From density inequalities to an energy bound: Bi⁸⁺

The bismuth ion Bi⁸⁺ has 75 electrons and a fixed nucleus, with H = Σᵢ(−½∇ᵢ² − 83/rᵢ) + W (continuum, nonrelativistic, atomic units), where W sums 1/rᵢⱼ over 2775 pairs. A state with density ρ has kinetic energy T ≥ K∫ρ^(5/3) with K = 2.235 (Lieb–Thirring, with Frank, Hundertmark, Jex and Nam's constant), and ⟨W⟩ ≥ D(ρ) − C∫ρ^(4/3) with C = 1.68 (Lieb–Oxford), where D is the Hartree energy. Use them to bound Bi⁸⁺'s lowest energy E.

Bounds are rounded outwards (lower ones down, upper ones up). Gaps and percentages come from the printed numbers.

The Hartree–Fock determinant [Xe] 4f¹⁴ 5d⁷ ⁴F gives E ≤ −20078. It has T = 20079 against K∫ρ^(5/3) = 14917, and a repulsion 363 below its Hartree energy against the allowance C∫ρ^(4/3) = 793 (ρ spherically averaged). So Lieb–Thirring gives away 5162, or 26% of T, and Lieb–Oxford 430.

Without W, Lieb–Thirring gives E ≥ −1.471 × 83² × 75^(1/3) ≥ −42736, where the exact shells give −83²(2/2 + 8/8 + 18/18 + 32/32 + 15/50) ≥ −29623. To keep W, use D(ρ) ≥ ∫Vρ − D(σ), which drops D(ρ − σ) ≥ 0. Here σ is a sum of Gaussians of charges q and radii a, with the potential V = Σq erf(r/a)/r. Then E ≥ 75μ − D(σ) + ∫min[Kρ^(5/3) − Cρ^(4/3) − (83/r − V + μ)ρ], minimized over ρ at each point. With (q, a) = (1.7, 0.0096), (9.8, 0.046), (27.3, 0.15), (35.4, 0.45) and μ = −7.1, E ≥ −30703. That is still 1080 below the bare shells.

Instead, apply Lieb–Thirring only to a share ε of T, just to tame the concave term, and keep the rest exact. As f(ρ) = εKρ^(5/3) − Cρ^(4/3) ≥ −C²ρ/(4εK), that costs about εT + 75C²/(4εK) = 20079ε + 23.7/ε, which suggests ε ≈ 0.034. The full bound is best at ε = 0.033, which leaves 75 electrons in h = −0.4835∇² − 83/r + V − C²/(0.132K), a shift of about 9.57. Then (q, a) = (1.2, 0.01), (5, 0.04), (15.4, 0.11), (33.5, 0.32), (19.8, 0.82) gives D(σ) ≤ 7735.09 (the unrounded sum of self-energies near 57.4, 249, 860, 1399, 191 and cross terms near 164, 189, 142, 32.7, 742, 586, 136, 1720, 416, 850) and, per electron, the lower bounds 1s² −3062.83, 2s² −524.29, 2p⁶ −504.67, 3s² −134.61, 3p⁶ −125.40, 3d¹⁰ −108.24, 4s² −39.73, 4p⁶ −35.76, 4d¹⁰ −28.45, 4f¹⁴ −18.67, 5s² −17.50, 5p⁶ −16.15, 5d⁷ −13.94, so E ≥ −13375.66 − 7735.09 ≥ −21111.

A better line under f is a tangent to its convex envelope g, taken at the local value of σ: f(ρ) ≥ g(σ) + g′(σ)(ρ − σ). For ε = 0.049, g = f above ρ = (C/(2εK))³ = 451, where the determinant has about 20 electrons. Now h = −0.4755∇² − 83/r + V + g′(σ), with (q, a) = (0.15, 0.0053), (1.2, 0.012), (5.2, 0.043), (14.5, 0.11), (33.6, 0.31), (20.3, 0.81). The tables give its terms at a few radii (adding V's parts as rounded), and then its filled levels beside the unscreened ones.

r | σ | V | g′(σ)
0.01 | 80700 | 15 + 91 + 134 + 148 + 122 + 28 = 538 | 244
0.03 | 9480 | 5 + 40 + 117 + 145 + 122 + 28 = 457 | 34.3
0.1 | 1100 | 1 + 12 + 52 + 116 + 118 + 28 = 327 | −3.67
0.3 | 86.5 | 0.5 + 4.0 + 17.3 + 48.3 + 92.8 + 27.0 = 189.9 | −6.44
1 | 1.5 | 0.1 + 1.2 + 5.2 + 14.5 + 33.6 + 18.7 = 73.3 | −6.44
3 | under 0.001 | 0.05 + 0.40 + 1.73 + 4.83 + 11.20 + 6.77 = 24.98 | −6.44

subshell | electrons | −83²/(1.902n²) | determinant's orbital energy | level ≥
1s | 2 | −3622 | −3004 | −2943.98
2s | 2 | −905 | −517 | −509.59
2p | 6 | −905 | −498 | −492.97
3s | 2 | −402 | −130 | −130.16
3p | 6 | −402 | −120 | −122.01
3d | 10 | −402 | −103 | −106.39
4s | 2 | −226 | −33.8 | −36.39
4p | 6 | −226 | −29.7 | −32.68
4d | 10 | −226 | −22.1 | −25.65
4f | 14 | −226 | −11.7 | −15.99
5s | 2 | −145 | −9.53 | −14.37
5p | 6 | −145 | −7.96 | −13.08
5d | 7 | −145 | −5.44 | −10.88

With D(σ) ≤ 7777.36 (the unrounded sum of self-energies near 1.69, 47.9, 251, 763, 1453, 203 and cross terms near 15.5, 20.3, 22.3, 18.3, 4.24, 158, 177, 147, 33.9, 720, 630, 147, 1671, 406, 887) and ∫[σg′(σ) − g(σ)] ≤ 280.17, E ≥ −12853.84 − 7777.36 − 280.17 ≥ −20912. Other shares, with σ refitted, give:

ε | constant shift: E ≥ | tangent: E ≥ | gain
0.01 | −22287 | −22284 | 3
0.02 | −21307 | −21266 | 41
0.1 | −22149 | −21089 | 1060
0.2 | −24769 | −21649 | 3120

Evaluating each step in the determinant splits the gap (uncertified):

step | constant, ε = 0.033 | tangent, ε = 0.049
Lieb–Oxford | 430 | 430
Lieb–Thirring on εT | 170 | 253
replacing f by a line | 417 | 139
D(ρ − σ) | 1 | 1
the rest (orbital relaxation, mesh and rounding) | 15 | 11

The pointwise, constant and tangent bounds miss the determinant by 53%, 5.1% and 4.2% of its energy. In the last, Lieb–Oxford causes 52% of the gap. The bound −20912 closes 91% of the bare shells' gap. Onsager's smearing, which needs no share of T, gives the best bound, E ≥ −20428. The pointwise, constant and tangent bounds took 0.6, 1 and 8 seconds, but the constant one started from the σ of Onsager's bound, which took 7.